Consistent marginals for the spin-1 Heisenberg chain with three-site exchange

Each site n ∈ ℤ has a spin Sₙ of length 1 (ħ = 1), and

H = Σₙ [Sₙ·Sₙ₊₁ − 0.25 {Sₙ·Sₙ₊₁, Sₙ₊₁·Sₙ₊₂}],

where braces are an anticommutator. Bound the ground-state energy per site, e, by requiring a cluster's density matrix to look translation invariant.

Gaps and percentages come from the printed, rounded numbers.

On S₁…S₅, sharing each term equally among its copies gives

K = (1/4) (S₁·S₂ + S₂·S₃ + S₃·S₄ + S₄·S₅) − (1/12) ({S₁·S₂, S₂·S₃} + {S₂·S₃, S₃·S₄} + {S₃·S₄, S₄·S₅}),

whose translates add up to H. The lowest sectors of K begin at −2.172 for total spin 0 (6 multiplets), −2.340154 for 1 (15) and −1.608 for 2 (15). So e ≥ −2.34016 (bounds are verified and rounded outwards). Averaged over translations, the true state has the same reduced density matrix (marginal) on S₁…S₄ and S₂…S₅, and minimizing ⟨K⟩ under that condition raises the bound to −2.33385. To see what matters, each row below requires one more operator to have the same mean on all its copies in the cluster. Each was picked for its gain and simplicity, from up to 13 tried at that step.

operator | copies' means in the previous optimal density matrix | e ≥ | part of the full gain so far
Sₙ·Sₙ₊₁ | −1.470, −1.393, −1.393, −1.470 | −2.33390 | 99%

The multipliers of these conditions add terms that cancel between translates. Rounded, they give the certificate

K′ = (1/6) S₁·S₂ + (1/3) S₂·S₃ + (1/3) S₃·S₄ + (1/6) S₄·S₅ − (1/12) {S₁·S₂, S₂·S₃} − (1/12) {S₂·S₃, S₃·S₄} − (1/12) {S₃·S₄, S₄·S₅}.

The lowest sectors of K′ begin at −2.192 for total spin 0, −2.33390 for 1 and −1.705 for 2. So e ≥ −2.33390. The full −2.33385 uses all the conditions, in a separate certificate.

Matrix-product states of bond dimension χ give e ≤ −2.222 (χ = 2), −2.250 (χ = 4) and −2.281 (χ = 8 to 32). The best product state found has −1.500, so the correlation energy is about 0.781. The table's three lower bounds impose no condition, equal means for the terms of H, and equal marginals. The gap from the third to −2.281 is given relative to the correlation energy.

cluster | states | no condition | terms of H | marginals | gap | time
S₁S₂S₃ | 27 | −2.462 | −2.462 | −2.462 | 23% | 0.06 s
S₁…S₄ | 81 | −2.472 | −2.462 | −2.462 | 23% | 0.09 s
S₁…S₅ | 243 | −2.34016 | −2.3339 | −2.33385 | 6.8% | 0.1 s
S₁…S₆ | 729 | −2.355 | −2.3339 | −2.33385 | 6.8% | 0.3 s
S₁…S₇ | 2187 | −2.313 | −2.302 | −2.301 | 2.6% | 5 s

Hence −2.301 ≤ e ≤ −2.281. The lower bound comes from the marginals on S₁…S₇, by a separate certificate that is not printed. On S₁…S₇, operators outside H close 5% of the gap left at −2.302.

uncertified mean | optimum on 5 spins | on 7 | trial state
Sₙ·Sₙ₊₁ | −1.421 | −1.402 | −1.389
{Sₙ·Sₙ₊₁, Sₙ₊₁·Sₙ₊₂} | 3.653 | 3.594 | 3.572

The optimum has entropy 1.58 bits on S₁…S₅ but 1.96 on S₁…S₄, a drop that no translation-invariant state can have. On S₁…S₇ the drop is 0.40 bits.

With coefficient g on O = {Sₙ·Sₙ₊₁, Sₙ₊₁·Sₙ₊₂}, equal marginals within S₁…S₆ and freshly optimized trial states with χ ≤ 16 give:

g | e ≥ | e ≤ | product state | gap | ⟨O⟩ at the optimum | in the trial state
−0.125 | −1.880 | −1.836 | −1.250 | 7.5% | 3.608 | 3.535
−0.25 | −2.33385 | −2.281 | −1.500 | 6.8% | 3.653 | 3.572
−0.375 | −2.792 | −2.729 | −1.750 | 6.4% | 3.671 | 3.587
−0.5 | −3.252 | −3.178 | −2.000 | 6.3% | 3.680 | 3.595
−0.75 | −4.173 | −4.077 | −2.500 | 6.1% | 3.688 | 3.602